Density-matrix bounds for AsCl₂ as the As–Cl1 bond stretches, (7e, 6o)

The model geometry is C2v, with these bond lengths in Å: each As–Cl 2.17. Angle: Cl1–As–Cl2 101°. From there As–Cl1 is set to r = 1.8, 2.17, 2.6, 3.1, 3.7 and 4.3 Å, the pieces moving rigidly. At each point H is the Coulomb Hamiltonian of 7 electrons in the 6 natural orbitals of a ²A″ CASSCF/cc-pVDZ solution, with 30 inner orbitals (22 a′, 8 a″) kept full. This finite model is defined by its integrals in double precision, and its lower bounds say nothing about the continuum.

Orbitals at 2.17 Å (Cs labels; main atomic weights):
1 (a′): σ(As–Cl); As 4s 72%, Cl 3p 26%
2 (a′): σ(As–Cl); Cl 3p 73%, As 4p 25%
3 (a′): nonbonding; Cl 3p 45%, As 4p 40%
4 (a″): As 4pπ
5 (a′): σ*(As–Cl); As 4p 65%, Cl 3p 25%
6 (a′): σ*(As–Cl); As 4p 51%, Cl 3p 30%

E(r) is H's lowest doublet eigenvalue, in millihartree (mEh) from −3153.218 hartree. The correlation energy will mean its depth below Φ, the high-spin determinant of these orbitals with most weight in that state. How do the lower bounds hold up along this path, and what do they prove about its shape?

Energy bounds are rounded outwards (lower ones down, upper ones up). The gaps and percentages that follow come from the printed numbers.

⟨H⟩ is linear in the one- and two-electron density matrices (the moments), so its minimum under conditions that every state obeys is a lower bound, here certified in interval arithmetic. The minimizing moments are called the optimum. With annihilators a, occupations n = a†a and their total N, ⟨B†B⟩ ≥ 0 for any linear combination B of monomials aa (D), a†a† (Q) or a†a (G). For aaa (T1) or a†aa (T2), the three-electron terms cancel in ⟨B†B + BB†⟩ ≥ 0. With S_z = S = 1/2, the sum rules are ⟨X(N↑ − 4)⟩ = ⟨X(N↓ − 3)⟩ = ⟨XS₊⟩ = 0 for X = 1 or a†a.

Full CI gives the trial state Ψ (²A″), which is numerically exact, so the gaps below are the lower bounds' own slack.
r | natural occupations | weight of Φ | correlation energy | E ≤
1.8 Å | 2.00 1.99 1.97 1.00 0.03 0.02 | 0.97 | 25.0 | 51.549
2.17 Å | 1.99 1.98 1.97 1.00 0.03 0.03 | 0.97 | 30.4 | −30.577
2.6 Å | 1.99 1.97 1.92 1.00 0.09 0.03 | 0.94 | 42.6 | −11.299
3.1 Å | 1.99 1.97 1.73 1.00 0.27 0.03 | 0.83 | 69.4 | 24.408
3.7 Å | 1.99 1.97 1.33 1.00 0.67 0.03 | 0.57 | 124 | 42.869
4.3 Å | 1.99 1.98 1.13 1.00 0.87 0.03 | 0.44 | 167 | 46.271
At 3.7 Å and 4.3 Å, Φ is a poor reference. It may lie well above the Hartree–Fock determinant, which would make the relative gaps there look smaller.

Lower bounds, with each gap as a share of the correlation energy:
r | DQ | DQG | DQG+T1 | DQG+T1+T2
1.8 Å | 34.25 (69%) | 49.868 (6.7%) | 51.285 (1.1%) | 51.545 (0.016%)
2.17 Å | −59.4 (95%) | −33.12 (8.4%) | −31.370 (2.6%) | −30.586 (0.030%)
2.6 Å | −44.5 (78%) | −14.21 (6.8%) | −12.407 (2.6%) | −11.322 (0.054%)
3.1 Å | −9.4 (49%) | 21.14 (4.7%) | 22.942 (2.1%) | 24.363 (0.065%)
3.7 Å | 11.5 (25%) | 39.98 (2.3%) | 41.524 (1.1%) | 42.832 (0.030%)
4.3 Å | 14.9 (19%) | 43.99 (1.4%) | 45.302 (0.58%) | 46.251 (0.012%)
mean seconds | 0.2 | 0.3 | 0.5 | 3.1

Next is the DQG optimum, uncertified. An eigenvalue is the least value of a condition's mean square over B with coefficients of norm 1 (– if above −10⁻⁵).
r | DQG gap | largest difference from Ψ's occupations | T1 eigenvalue | T2 eigenvalue | gap closed by T1
1.8 Å | 1.681 | 0.0033 | −0.0037 | −0.0057 | 84%
2.17 Å | 2.543 | 0.0035 | −0.0043 | −0.0054 | 69%
2.6 Å | 2.911 | 0.0055 | −0.0042 | −0.0068 | 62%
3.1 Å | 3.268 | 0.0057 | −0.0063 | −0.0095 | 55%
3.7 Å | 2.889 | 0.014 | −0.0080 | −0.012 | 53%
4.3 Å | 2.281 | 0.017 | −0.0079 | −0.012 | 58%

At 2.17 Å, Ψ has the leading weights |222100⟩ 0.968, |211111⟩ 0.0096, |220102⟩ 0.0054 (digits are occupations of that point's natural orbitals, in order). The DQG optimum violates T1, for example on orbitals 3 [nonbonding] and 4 [As 4pπ]. For B = a₄↓a₄↑a₃↓ (braces are anticommutators), {B†, B} = n₃↓n₄↑n₄↓ + (1−n₃↓)(1−n₄↑)(1−n₄↓) = 1 − n₃↓ − n₄↑ − n₄↓ + n₃↓n₄↑ + n₃↓n₄↓ + n₄↑n₄↓ has the rounded mean 0.000 in Ψ, but −0.002 in that optimum. Alone, this inequality gives E ≥ −33.08, closing 1.6% of the gap.

That optimum also violates T2, for example on orbitals 1 [σ(As–Cl)], 3 [nonbonding], 4 [As 4pπ] and 6 [σ*(As–Cl)]. Take B₁ = a†₄↑a₆↓a₃↓ and B₂ = a†₄↑a₆↓a₁↓.
rounded mean of | Ψ | DQG
{B₁†, B₁} = n₃↓(1−n₄↑)n₆↓ + (1−n₃↓)n₄↑(1−n₆↓) = n₄↑ − n₃↓n₄↑ + n₃↓n₆↓ − n₄↑n₆↓ | 0.0067 | 0.0064
{B₂†, B₂} = n₁↓(1−n₄↑)n₆↓ + (1−n₁↓)n₄↑(1−n₆↓) | 0.0018 | −0.0002
{B₁†, B₂} = [(1−n₄↑)n₆↓ − n₄↑(1−n₆↓)]a†₃↓a₁↓ = −(n₄↑ − n₆↓)a†₃↓a₁↓ | −0.0018 | −0.0022
The last column's −0.0002 for B₂ is already impossible, and the cross term makes it worse. For B = B₁ + 2B₂, ⟨B†B + BB†⟩ = 0.0064 − 4×0.0002 − 4×0.0022 = −0.0032, against 0.0067 in Ψ. Alone, this 2×2 block gains next to nothing.

At 3.1 Å, where the DQG gap is largest in mEh, Ψ has the leading weights |222100⟩ 0.829, |220120⟩ 0.113, |221110⟩ 0.038. The DQG optimum violates T1, for example on orbitals 1 [mainly s], 3 [σ(As–Cl1)] and 5 [σ*(As–Cl1)]. Take B₁ = a₅↓a₁↓a₁↑ and B₂ = a₅↓a₃↓a₃↑.
rounded mean of | Ψ | DQG
{B₁†, B₁} = n₁↑n₁↓n₅↓ + (1−n₁↑)(1−n₁↓)(1−n₅↓) = 1 − n₁↑ − n₁↓ − n₅↓ + n₁↑n₁↓ + n₁↑n₅↓ + n₁↓n₅↓ | 0.1229 | 0.1224
{B₂†, B₂} = n₃↑n₃↓n₅↓ + (1−n₃↑)(1−n₃↓)(1−n₅↓) | 0.0015 | 0.0006
{B₁†, B₂} = [n₅↓ + (1−n₅↓)]a†₁↑a†₁↓a₃↓a₃↑ = a†₁↑a†₁↓a₃↓a₃↑ | 0.0106 | 0.0159
In the last column the cross term's size exceeds the Cauchy–Schwarz limit √(0.1224×0.0006) = 0.0086. For B = B₁ − 6B₂, ⟨B†B + BB†⟩ = 0.1224 + 36×0.0006 − 12×0.0159 = −0.0468, against 0.0497 in Ψ. Alone, this 2×2 block gives E ≥ 21.17, closing 0.9% of the gap.

That optimum also violates T2, for example on orbitals 2 [σ(As–Cl2)], 3 [σ(As–Cl1)], 5 [σ*(As–Cl1)] and 6 [σ*(As–Cl2)]. Take B₁ = a†₃↓a₆↓a₂↓ and B₂ = a†₅↑a₆↓a₂↑.
rounded mean of | Ψ | DQG
{B₁†, B₁} = n₂↓(1−n₃↓)n₆↓ + (1−n₂↓)n₃↓(1−n₆↓) = n₃↓ − n₂↓n₃↓ + n₂↓n₆↓ − n₃↓n₆↓ | 0.0014 | 0.0009
{B₂†, B₂} = n₂↑(1−n₅↑)n₆↓ + (1−n₂↑)n₅↑(1−n₆↓) | 0.0020 | 0.0001
{B₁†, B₂} = −[n₆↓ + (1−n₆↓)]a†₂↓a†₅↑a₃↓a₂↑ = −a†₂↓a†₅↑a₃↓a₂↑ | 0.0001 | 0.0028
In the last column the cross term's size exceeds the Cauchy–Schwarz limit √(0.0009×0.0001) = 0.0003. For B = B₁ − B₂, ⟨B†B + BB†⟩ = 0.0009 + 0.0001 − 2×0.0028 = −0.0046, against 0.0032 in Ψ. Alone, this 2×2 block gives E ≥ 21.16, closing 0.6% of the gap.

At 4.3 Å, Ψ has the leading weights |222100⟩ 0.438, |220120⟩ 0.313, |221110⟩ 0.231. The DQG optimum violates T2, for example on orbitals 3 [σ(As–Cl1)], 5 [σ*(As–Cl1)] and 6 [σ*(As–Cl2)]. Take B₁ = n₆↑a₃↓, B₂ = n₆↓a₃↓ and B₃ = a†₆↑a₆↓a₅↑.
rounded mean of | Ψ | DQG
{B₁†, B₁} = n₃↓n₆↑ + (1−n₃↓)n₆↑ = n₆↑ | 0.017 | 0.018
{B₂†, B₂} = n₃↓n₆↓ + (1−n₃↓)n₆↓ | 0.015 | 0.017
{B₃†, B₃} = n₅↑(1−n₆↑)n₆↓ + (1−n₅↑)n₆↑(1−n₆↓) | 0.003 | 0.003
{B₁†, B₂} = n₃↓n₆↑n₆↓ + (1−n₃↓)n₆↑n₆↓ = n₆↑n₆↓ | 0.014 | 0.016
{B₁†, B₃} = a†₃↓a†₆↑a₆↑a†₆↑a₆↓a₅↑ = a†₃↓a†₆↑a₆↓a₅↑ | 0.000 | 0.006
{B₂†, B₃} = a†₆↑a₆↓a₅↑a†₃↓a†₆↓a₆↓ = −a†₃↓a†₆↑a₆↓a₅↑ | 0.000 | −0.006
For B = B₁ − B₂ − B₃, the last column gives ⟨B†B + BB†⟩ = 0.018 + 0.017 + 0.003 − 2×0.016 − 2×0.006 − 2×0.006 = −0.018, against 0.007 in Ψ. Alone, this 3×3 block, the better of two tried, gives E ≥ 44.14, closing 6.6% of the gap.

One point's lower bound and another's upper bound enclose E(4.3 Å) − E(2.17 Å), which the trial energies put at 76.848.
conditions | at least | at most | width over that
DQG | 43.99 − (−30.577) = 74.567 | 46.271 − (−33.12) = 79.391 | 6.3%
DQG+T1 | 45.302 − (−30.577) = 75.879 | 46.271 − (−31.370) = 77.641 | 2.3%
DQG+T1+T2 | 46.251 − (−30.577) = 76.828 | 46.271 − (−30.586) = 76.857 | 0.038%
DQG proves that 2.17 Å is the lowest of these points in this orbital space, whereas DQ cannot rule out 2.6 Å.